Three proposed lower bounds for three attracting masses, 1, 1 and 9

In the 3D continuum (ħ = 1), three particles with masses 1, 1 and 9 have
H = p₁²/2 + p₂²/2 + p₃²/18 − 2/r₁₂ − 3/r₁₃ − 2/r₂₃.
E is the bottom of the spectrum at zero total momentum, with no exchange symmetry imposed.
Test these claims.
(a) With reduced masses 1/2, 0.9 and 0.9, no pair can lie below its own ground state, so E ≥ −1 − 4.05 − 1.8.
(b) The local energy of exp(−r₁₂ − 2.7r₁₃ − 1.8r₂₃) is −6.85 − 2.7·cos θ₁ − 1.8·cos θ₂ − 0.54·cos θ₃, with θᵢ the angle at i. A triangle's cosines sum to at most 3/2, at 60°, so E ≥ −6.85 − (2.7 + 1.8 + 0.54)/2.
(c) The local energy of exp(−r₁₂/2 − 1.35r₁₃ − 0.9r₂₃) is at least its value for a large triangle, where the 1/r terms vanish and no cosine exceeds 1: E ≥ (−1 − 4.05 − 1.8 − 2.7 − 1.8 − 0.54)/4.

Final and intermediate bounds are rounded outwards (lower ones down, upper ones up), with their coefficients rounded in the safe direction. The gap comes from the printed bounds.

1. A trial state. Any state's mean energy bounds E from above. Put r₁₂ = x + y, r₁₃ = x + z, r₂₃ = y + z, with volume r₁₂r₁₃r₂₃ dx dy dz. For the weight exp(−αx − βy − γz), let Π = αβγ. In units of 1/Π³, the overlap (the integral of 1) is 2(α + β + γ)(αβ + αγ + βγ) − 4Π, and the integral of 1/r₁₂ is 2α²β² + (α + β + γ)Π. By parts, ψ = e^(−F) has ⟨p²⟩ = ⟨∇²F⟩/2. Take ψ = exp(−r₁₂/2 − 2r₁₃ − 3r₂₃/2).
ψ² has (α, β, γ) = (5, 4, 7), Π = 140 and overlap 2·16·83 − 4·140 = 2096. 1/r₁₂ gives 2·20² + 2240 = 3040, 1/r₁₃ gives 2·35² + 2240 = 4690 and 1/r₂₃ gives 2·28² + 2240 = 3808.
Then p₁² gives (1/2)·3040 + 2·4690 = 10900, p₂² gives (1/2)·3040 + (3/2)·3808 = 7232 and p₃² gives 2·4690 + (3/2)·3808 = 15092. The kinetic energy is (1/2)·10900 + (1/2)·7232 + (1/18)·15092 = 89140/9 and the net attraction is 2·3040 + 3·4690 + 2·3808 = 27766.
Multiplying the exponents by λ gives ⟨H⟩ ≤ 4.726λ² − 13.24λ. At λ ≈ 1.401, E ≤ −13.24²/(4·4.726) ≤ −9.27.

2. A bound that holds. Each of these momenta is conjugate to its pair's separation, and is squared using p₁ + p₂ + p₃ = 0:
k₁₂ = 0.4p₁ − 0.6p₂, k₁₂² = 0.4p₁² + 0.6p₂² − 0.24p₃²
k₁₃ = 0.8p₁ − p₃/5, k₁₃² = 0.8p₁² − 0.16p₂² + p₃²/5
k₂₃ = 0.8p₂ − p₃/5, k₂₃² = −0.16p₁² + 0.8p₂² + p₃²/5
The kinetic energy is at least 0.465k₁₂² + 0.466k₁₃² + 0.369k₂₃², term by term:
p₁²: 0.4·0.465 + 0.8·0.466 − 0.16·0.369 ≤ 1/2
p₂²: 0.6·0.465 − 0.16·0.466 + 0.8·0.369 ≤ 1/2
p₃²: −0.24·0.465 + 0.2·0.466 + 0.2·0.369 ≤ 1/18
As ak² − g/r ≥ −g²/(4a), E ≥ −(4/0.465 + 9/0.466 + 4/0.369)/4 ≥ −9.69.

3. The claims.
(a) comes to −6.85, and is false: the trial state lies at least 2.42 below it. At zero total momentum the pairs' kinetic energies add up to the total only with the weights (mᵢ + mⱼ)/11, which are 2/11, 10/11 and 10/11.
(b) comes to −9.37, which the bounds here don't decide. The argument fails. With unequal weights the equilateral triangle isn't the worst: the cosine terms reach 2.7 + 1.8 − 0.54 = 3.96, not 2.52.
(c) comes to −2.98 (rounded down), and is false: the trial state lies at least 6.29 below it. Those exponents are half the cusp values, so −1/r₁₂ − 3/(2r₁₃) − 1/r₂₃ is left over and the local energy has no lower bound.

Result: −9.69 ≤ E ≤ −9.27. The gap is 4.5% of the trial state's total binding, 9.27.